Anderson's cluster bound for the three-state quantum Potts model on the infinite kagome lattice

Each site is bonded to its four nearest neighbours. Each site has one of three colours. A bond with equal colours has energy J, and each change of one site's colour has amplitude −h. Enclose the ground-state energy per site, e₀, for
  J = −3; h = 3

Bounds are rounded outwards (lower ones down, upper ones up). Percentages come from the rounded numbers as printed.

The lattice contains a bow tie, with bonds 1–2, 1–3, 2–3, 3–4, 3–5, 4–5. Let K be the same model on this cluster, with J = −6; h = 6 on site 3 and 3 elsewhere. Its couplings total ΣJ = −36, Σh = 18, which is what H has for 6 sites, counting half of each bond at a site. The lattice's symmetries reach every site and every bond, so all copies of K add up to a multiple of H. Hence e₀ is at least K's lowest level divided by that number of sites.

No off-diagonal element is positive, so by Perron–Frobenius some ground state is nonnegative and has every symmetry. Up to the site permutations (1 4 2 5) and (1 2), and renaming the colours, the amplitudes (with their weights) are ψ₁ on AAAAA (3), ψ₂ on AAAAB (24), ψ₃ on AAABB (12), ψ₄ on AAABC (12), ψ₅ on AABAA (6), ψ₆ on AABAB (24), ψ₇ on AABAC (24), ψ₈ on AABBC (24), ψ₉ on AABCC (6), ψ₁₀ on ABAAB (24), ψ₁₁ on ABAAC (24), ψ₁₂ on ABABC (48), ψ₁₃ on ABCAB (12). The weight w counts the configurations that share an amplitude. K is symmetric for the squared norm Σ wψ², and ⟨K⟩ = Σ wψ(Kψ)/Σ wψ². On the amplitudes, K acts as
  (Kψ)₁ = −36ψ₁ − 24ψ₂ − 12ψ₅
  (Kψ)₂ = −3ψ₁ − 27ψ₂ − 3ψ₃ − 3ψ₄ − 6ψ₆ − 6ψ₇ − 6ψ₁₀ − 6ψ₁₁
  (Kψ)₃ = −6ψ₂ − 30ψ₃ − 6ψ₄ − 6ψ₆ − 6ψ₈ − 6ψ₉
  (Kψ)₄ = −6ψ₂ − 6ψ₃ − 18ψ₄ − 12ψ₈ − 12ψ₁₂
  (Kψ)₅ = −6ψ₁ − 18ψ₅ − 12ψ₆ − 12ψ₇
  (Kψ)₆ = −6ψ₂ − 3ψ₃ − 3ψ₅ − 12ψ₆ − 9ψ₇ − 3ψ₈ − 6ψ₁₀ − 6ψ₁₂
  (Kψ)₇ = −6ψ₂ − 3ψ₅ − 9ψ₆ − 6ψ₇ − 3ψ₈ − 3ψ₉ − 6ψ₁₂ − 6ψ₁₃
  (Kψ)₈ = −3ψ₃ − 6ψ₄ − 3ψ₆ − 3ψ₇ − 18ψ₈ − 3ψ₉ − 6ψ₁₁ − 6ψ₁₂
  (Kψ)₉ = −12ψ₃ − 12ψ₇ − 12ψ₈ − 12ψ₉
  (Kψ)₁₀ = −6ψ₂ − 6ψ₆ − 18ψ₁₀ − 6ψ₁₁ − 6ψ₁₂ − 6ψ₁₃
  (Kψ)₁₁ = −6ψ₂ − 6ψ₈ − 6ψ₁₀ − 12ψ₁₁ − 18ψ₁₂
  (Kψ)₁₂ = −3ψ₄ − 3ψ₆ − 3ψ₇ − 3ψ₈ − 3ψ₁₀ − 9ψ₁₁ − 15ψ₁₂ − 3ψ₁₃
  (Kψ)₁₃ = −12ψ₇ − 12ψ₁₀ − 12ψ₁₂
For any positive ψ, the lowest level is a weighted average of the entry-by-entry ratios Kψ/ψ, as the overlap of ψ with that nonnegative ground state shows. So the least ratio is a lower bound (Barta). ψ = (79, 36, 35, 25, 28, 21, 17, 19, 22, 19, 18, 14, 12) gives Kψ = (−4044, −1839, −1788, −1272, −1434, −1065, −870, −969, −1116, −948, −912, −711, −600), so e₀ ≥ (−717/14)/6 = −239/28 ≥ −8.5358.

For an upper bound, give every site the unnormalized amplitudes (1, 1, 1). Two colours agree with probability 1/3, and the operator that sums all changes of a site's colour has the mean 2. With 2 bonds per site, e₀ ≤ −6·(1/3) − 3·2 = −8.

Hence −8.5358 ≤ e₀ ≤ −8, a gap of 8.9% of the trial energy's depth below the spectrum's mean (at −2).